Partition function of an Ising antiferromagnet on a sawtooth ring of 4 triangles

Spins σ = ±1 on sites a to h have H = −ΣJσσ′ over 12 bonds.
J = −1: ab, ac, ag, ah, bc, cd, ce, de, ef, eg, fg, gh
Bound ln Z at kT = 2.

Bounds are rounded outwards (lower ones down, upper ones up), and the gaps between them come from the printed numbers.

As a trial state, keep only the tree ac, ag, ah, bc, cd, eg, fg. Correlations multiply along it, with t = tanh(1/2) = 0.4621, so the other bonds' J⟨σσ⟩ are: ab via c, −t²; ce via ag, t³; de via cag, −t⁴; ef via g, −t²; gh via a, −t². Gibbs–Bogoliubov adds (−3t² + t³ − t⁴)/T to 8 ln 2 + 7 ln cosh(1/2), so ln Z ≥ 6.092. Retuning the tree's correlations gives 6.170, with fg moving most, to −0.31.

If a random tree contains each bond with probability ρ, then H is the mean of tree models with couplings J/ρ, and convexity bounds ln Z from above. With the two trees
ac, ah, bc, cd, de, ef, fg
ab, ag, ce, de, eg, fg, gh
equally likely, ln Z ≤ 8 ln 2 + 5 ln cosh(1) + 2 ln cosh(1/2) ≤ 7.955. Over all 216 spanning trees, ρ is the effective resistance: 1/2 on ac, ag, ce, eg; 5/8 on ab, ah, bc, cd, de, ef, fg, gh. That gives 7.867.

Any n sites can hold Σρ ≤ n − 1, and within that limit the best ρ evens out |J|/ρ. The densest part is the whole graph, with Σ|J| = 12 for seven tree bonds. So ln Z ≤ 8 ln 2 + 7 ln cosh(6/7) ≤ 7.853, whatever the signs.

Splitting Z by the relative signs of some spins merges them into one, which feels the sum of their fields. Each line bounds one branch's ln Z with its own best ρ, after any constant ΣJσσ′/T among the merged spins.
a = b: field −2c − g − h; −1/2 + 7 ln 2 + ln cosh(1) + 5 ln cosh(9/10) ≤ 6.5850
a = −b: field −g − h; 1/2 + 7 ln 2 + 6 ln cosh(3/4) ≤ 6.9017
a = b = h: field −2c − 2g; −1 + 6 ln 2 + 5 ln cosh(1) ≤ 5.328
a = b = −h: field −2c; 6 ln 2 + ln cosh(1) + 4 ln cosh(3/4) ≤ 5.626
a = −b = h: field −2g; 6 ln 2 + ln cosh(1) + 4 ln cosh(3/4) ≤ 5.626
a = −b = −h: field 0; 1 + 6 ln 2 + 4 ln cosh(3/4) ≤ 6.192
a = b = h = e: field −3c − d − f − 3g; −1 + 5 ln 2 + 2 ln cosh(3/2) + 2 ln cosh(1) ≤ 5.0442
a = b = h = −e: field −c + d + f − g; −1 + 5 ln 2 + 4 ln cosh(3/4) ≤ 3.4989
a = b = −h = e: field −3c − d − f − g; 5 ln 2 + ln cosh(3/2) + ln cosh(1) + 2 ln cosh(3/4) ≤ 5.2715
a = b = −h = −e: field −c + d + f + g; 5 ln 2 + 4 ln cosh(3/4) ≤ 4.4989
a = −b = h = e: field −c − d − f − 3g; 5 ln 2 + ln cosh(3/2) + ln cosh(1) + 2 ln cosh(3/4) ≤ 5.2715
a = −b = h = −e: field c + d + f − g; 5 ln 2 + 4 ln cosh(3/4) ≤ 4.4989
a = −b = −h = e: field −c − d − f − g; 1 + 5 ln 2 + 4 ln cosh(3/4) ≤ 5.4989
a = −b = −h = −e: field c + d + f + g; 1 + 5 ln 2 + 4 ln cosh(3/4) ≤ 5.4989
The table sums Z over these branches and those of further splits, giving each its own retuned tree for the lower bound. The spins are picked greedily for the upper bound, in an untimed search. Gaps are relative to ln Z − 8 ln 2, which by enumeration is 1.032.
spins merged | ln Z ≥ | ln Z ≤ | gap | time
ab | 6.290 | 7.449 | 112% | 0.05 s
abh | 6.392 | 7.131 | 72% | 0.09 s
abhe | 6.436 | 7.128 | 67% | 0.2 s
abhec | 6.506 | 6.851 | 33% | 0.2 s

Of four rings of 3 bonds, all are frustrated; of one ring of 4 bonds, none is frustrated. Enumeration gives the levels −4 (×82), 0 (×104), 4 (×60), 8 (×8), … and ln Z = 6.577. Bethe's choice ρ = 1 gives 6.987, which the bounds already show to be too high. At other temperatures, without branching, ln Z is bounded as follows.
T | tree ≥ | exact | reweighted ≤
8 | 5.59 | 5.63 | 5.71
4 | 5.72 | 5.86 | 6.17
1 | 7.52 | 8.43 | 12.92
1/2 | 11.46 | 12.41 | 24.71